The one-dimensional soft-Coulomb model of [Be–H]⁺

Four electrons on a continuous line repel by w(r) = 1/√(r² + 1), in atomic units. Fixed nuclei of charges 4 and 1 at x = −0.5 and 0.5 attract each with v(x) = −4/√((x + 0.5)² + 1) − 1/√((x − 0.5)² + 1). E is the lowest triplet, and E′ the second triplet. Nuclear repulsion is not included.

Bounds, including those on v, orbital energies and Onsager's cost, are rounded outwards (lower ones down, upper ones up). Gaps and the percentage recovered come from the printed numbers.

Cutting the line at ±19 with Neumann conditions can only lower E, and v ≥ −0.268 outside. With one, two, three or four electrons out there, their repulsion dropped and the rest bounded as below, the energy is at least −8.548 − 0.268 = −8.816, −7.079 − 2 × 0.268 = −7.615, −3.944 − 3 × 0.268 = −4.748 or −4 × 0.268 = −1.072. So a lower bound for |x| < 19 holds on the whole line, up to −8.816.

At the nuclei, v(−0.5) = −4 − 1/√2 = −4.707 and v(0.5) = −4/√2 − 1 = −3.828. Inside the cuts, orbitals 1 to 5 have energies of at least −3.944, −2.679, −1.862, −1.342, −1.006. Dropping w gives E ≥ −2 × 3.944 − 2.679 − 1.862 = −12.429.

Onsager: w is positive definite, so the four electrons with countercharges 1.9 and 1 at −0.5 and 0.5 have energy ≥ 0, self-terms included. In place of their repulsion, v becomes −2.1/√((x + 0.5)² + 1), at a cost of ½(4 + 1.9² + 1²)w(0) + 1.9w(1) ≤ 5.649. The new levels inside the cuts give E ≥ −2 × 1.568 − 0.828 − 0.503 − 5.649 = −10.116, recovering 69% of w's effect (about 3.35).

A preliminary trial state gives E ≤ −9.08. Bazley's inequality w ≥ P[P(w + c)⁻¹P]⁻¹P − c holds for any projection P and shift c > 0. If P keeps the orbital products with energy under the cutoff −9.08 + 6c, all others stay at or above −9.08, and a finite matrix gives the bound. Projected singly, the pairs in the orbitals (1,1,2,3), even or odd under exchange, would trade means for harmonic means:
pair | number | ⟨w⟩ | 1/⟨1/(w + 0.1)⟩ − 0.1
(1,1) even | 1 | 0.819 | 0.782
(1,2) odd | 1.5 | 0.678 − 0.093 ≈ 0.585 | 0.547
(1,2) even | 0.5 | 0.678 + 0.093 ≈ 0.771 | 0.720
(1,3) odd | 1.5 | 0.536 − 0.025 ≈ 0.511 | 0.469
(1,3) even | 0.5 | 0.536 + 0.025 ≈ 0.561 | 0.485
(2,3) odd | 1 | 0.548 − 0.114 ≈ 0.434 | 0.375
First order is about −12.429 + 0.819 + 1.5 × 0.585 + 0.5 × 0.771 + 1.5 × 0.511 + 0.5 × 0.561 + 0.434 ≈ −8.866. The cutoff −8.48 keeps 194 triplets and gives −9.101. The best trial state's main configurations in the first eight orbitals have these uncertified weights.
orbitals | energy | in that matrix's lowest state | in the best trial state
(1,1,2,3) | −2 × 3.944 − 2.679 − 1.862 = −12.429 | 0.7456 | 0.7385
(1,1,2,5) | −2 × 3.944 − 2.679 − 1.006 = −11.573 | 0.1774 | 0.1804
(1,1,3,4) | −2 × 3.944 − 1.862 − 1.342 = −11.092 | 0.0667 | 0.0691
(1,1,4,5) | −2 × 3.944 − 1.342 − 1.006 = −10.236 | 0.0049 | 0.0054
(1,2,3,5) | −3.944 − 2.679 − 1.862 − 1.006 = −9.491 | 0.0024 | 0.0030
(1,2,3,3) | −3.944 − 2.679 − 2 × 1.862 = −10.347 | 0.0010 | 0.0012
(1,2,2,4) | −3.944 − 2 × 2.679 − 1.342 = −10.644 | 0.0008 | 0.0008
all others | – | 0.0012 | 0.0016

Rayleigh–Ritz with walls at ±19 gives upper bounds, and gaps are relative to w's effect, 3.35.
c | cutoff | Neumann states | lower | upper | gap | time
0.1 | −8.48 | 194 | −9.101 | −9.081 | 0.60% | 0.43 s
0.3 | −7.28 | 613 | −9.0898 | −9.0822 | 0.23% | 1.4 s
With fewer states, Neumann cuts at ±3 give −9.230 inside but only −10.604 outside, and walls there give −8.604. Neumann cuts at ±7 give −9.089 inside but only −9.288 outside, and walls there give −9.080. Altogether −9.0898 ≤ E ≤ −9.0822.

The same method encloses the other state.
state | bound without w (inside the cuts) | main orbitals and weight | lower | upper | minus E
second triplet | −11.909 | (1,1,2,4), 53% | −8.8748 | −8.8671 | [0.2074, 0.2227]

Moving the two nuclei gives:
distance | nuclear repulsion | that plus E | E′ − E
0.5 | 4w(0.5) = 3.5777 | [−5.6934, −5.6851] | [0.1948, 0.2171]
1 | 4w(1) = 2.82843 | [−6.2614, −6.2537] | [0.2074, 0.2227]
1.5 | 4w(1.5) = 2.2188 | [−6.6454, −6.6383] | [0.2191, 0.2382]
2.5 | 4w(2.5) = 1.4856 | [−6.981, −6.969] | [0.264, 0.286]
The total falls at each step outwards.